Moment hierarchy for a compass–Heisenberg-type model on the checkerboard lattice, K = (−1, −1), J = −0.1

Spins 1/2 with Pauli matrices σ = (X, Y, Z) sit on the infinite checkerboard lattice (a square lattice with both diagonals in every other square). Its 2D cell has four sites (A1 to A4), and A2(−1,0) is A2 shifted by (−1,0) cells. Each cell's twelve bonds form two symmetry classes:
class 1, K₁ = −1: x-bonds A1–A2(−1,0), A1–A3(0,−1), A2–A4(0,−1), A3–A4(−1,0); y-bonds A1–A2, A1–A3, A2–A4, A3–A4 (making a connected net)
class 2, K₂ = −1: x-bonds A1–A4(−1,−1), A2–A3(1,−1); y-bonds A1–A4, A2–A3 (making chains)
H = Σ K σᵞᵢσᵞⱼ + J Σ σᵢ·σⱼ counts each bond once, with J = −0.1. Here γ is the bond's own axis. Bound the ground-state energy per site, e.

Bounds and proved ranges are rounded outwards (lower ends down, upper ends up). Gaps and percentages come from the printed numbers.

Let k₁, k₂ be the means of ⟨σᵞσᵞ⟩ over each class and c₁, c₂ those of ⟨σ·σ⟩ over each class. Then e = −2k₁ − k₂ − 0.2 c₁ − 0.1 c₂. A symmetry that permutes the bonds' axes permutes X, Y and Z with them, by a rotation that includes time reversal if the permutation is odd. One bond is diagonal in Bell states, with levels 1.3, 0.9, −1.1, −1.1. Term by term, e ≥ −3 × 1.1 = −3.3000.

Any state bounds e from above. These repeat a unit along the given cell vectors, perhaps with commuting or disjoint gates on top, so that interval arithmetic can evaluate them on the infinite lattice.
optimized unit | repeated by | e ≤
four unentangled spins | (1,0) (0,1) | −1.8 + 10⁻⁶
four spins with 12 commuting gates exp(−iθSᶻSᶻ), one a bond, in local axes | (1,0) (0,1) | −1.9624
one 16-site cluster | (2,0) (0,2) | −1.9652
one 16-site cluster joined by three 4-site gates | (2,0) (0,2) | −1.9652

The matrix ⟨P†Q⟩ over any list of operators is positive semidefinite in every state. A ground state averaged over symmetries keeps its energy, so entries can be equated under translations and 16 point operations, and many vanish or coincide by spin symmetries and time reversal. Optimizing over the remaining entries, or moments, is a semidefinite program, whose dual certificate is verified in interval arithmetic. The list is centred on A1, with 1 included, and reach is the sum of an operator's sites' distances from the centre, in bonds. For example, with A1, A2(−1,0), A2, A4(−1,−1) as sites 0 to 3, the matrix's real part includes
P \ Q | X₀ | X₁ | X₂ | iZ₀Y₂ | iZ₀Y₃
X₀ | 1 | k₁ | ⟨X₀X₂⟩ | k₁ | ⟨Y₀Y₃⟩
X₁ | k₁ | 1 | ⟨X₁X₂⟩ | 0 | 0
X₂ | ⟨X₀X₂⟩ | ⟨X₁X₂⟩ | 1 | −⟨Z₀Z₂⟩ | 0
iZ₀Y₂ | k₁ | 0 | −⟨Z₀Z₂⟩ | 1 | ⟨Y₂Y₃⟩
iZ₀Y₃ | ⟨Y₀Y₃⟩ | 0 | 0 | ⟨Y₂Y₃⟩ | 1

rung | operators added (how many) | moments | e ≥ | relative gap to −1.9652 | uncertified k₁, k₂, c₁, c₂ | seconds
1 | X, Y, Z to reach 1 (21); H's own bond strings to reach 1 (18) | 15 | −2.1188 | 7.8% | 0.61, 0.61, 0.99, 0.99 | <0.1
2 | X, Y, Z to reach 2 (69); H's own bond strings to reach 2 (36) | 129 | −2.1172 | 7.7% | 0.61, 0.61, 0.98, 0.99 | <0.1
3 | other Pauli strings on bonds to reach 2 (72) | 213 | −2.0562 | 4.6% | 0.60, 0.60, 0.88, 0.88 | <0.1
4 | products of spins two steps apart to reach 2 (225) | 1082 | −2.0536 | 4.5% | 0.60, 0.60, 0.86, 0.86 | 0.6
5 | three-spin products to reach 2 (405) | 1082 | −2.0355 | 3.6% | 0.59, 0.59, 0.87, 0.87 | 0.9
6 | H's own bond strings to reach 5 (258); other Pauli strings on bonds to reach 5 (516) | 6900 | −2.0029 | 1.9% | 0.58, 0.58, 0.90, 0.89 | 85
Three-spin products live on connected triples.

Starting from rung 5's −2.0355, each group of operators is either dropped or extended by one shell, and the extensions' gains were used to choose rung 6:
operators | e ≥ if dropped | next reach (how many) | moments | e ≥ if extended
X, Y, Z | −2.0355 | 3 (141) | 2580 | −2.0304
H's own bond strings | −2.0355 | 3 (90) | 1534 | −2.0273
other Pauli strings on bonds | −2.0355 | 3 (180) | 1667 | −2.0189
products of spins two steps apart | −2.0405 | not run | – | –
three-spin products | −2.0536 | not run | – | –
Dropping three-spin products costs most, 0.0181 or 26% of that rung's gap. Of the extensions that were run, that of other Pauli strings on bonds gains most, 0.0166 or 24% of that rung's gap. Adding other Pauli strings on bonds gained 0.061 at first, but none of that is lost by dropping them now.

Rung 6 raises the −3.3000 found by hand to −2.0029, with a separate certificate that isn't printed. So −2.0029 ≤ e ≤ −1.9652, which is 0.1652 to 0.2029 below the unentangled state's −1.8. Diagonalizing 16 sites with periods (2,0) (0,2) gives an uncertified −1.9890. Minimizing and maximizing a mean under rung 5 and e ≤ −1.9652 bounds it too.
symmetry-averaged mean | rung 6, uncertified | best trial state | proved range
k₁ | 0.579 | 0.563 | 0.531 to 0.610
k₂ | 0.578 | 0.562 | 0.509 to 0.647
c₁ | 0.896 | 0.928 | not run
c₂ | 0.891 | 0.925 | 0.385 to 0.996

At other values of J, rung 5 and a state with commuting gates, its repeating unit and angles chosen afresh for each row, give these bounds, beside the rung's uncertified means:
J | e ≥ | e ≤ | relative gap | k₁ | k₂ | c₁ | c₂
−0.7 | −3.7456 | −3.6914 | 1.5% | 0.56 | 0.56 | 0.98 | 0.98
−0.5 | −3.1622 | −3.1070 | 1.8% | 0.57 | 0.57 | 0.97 | 0.97
−0.3 | −2.5878 | −2.5291 | 2.3% | 0.58 | 0.58 | 0.95 | 0.94
0.1 | −1.6493 | −1.5533 | 6.2% | 0.60 | 0.60 | 0.48 | 0.47
0.3 | −1.3722 | −1.2953 | 5.9% | 0.59 | 0.59 | 0.45 | 0.45
0.7 | −0.9441 | −0.8637 | 9.3% | 0.16 | 0.16 | −0.22 | −0.22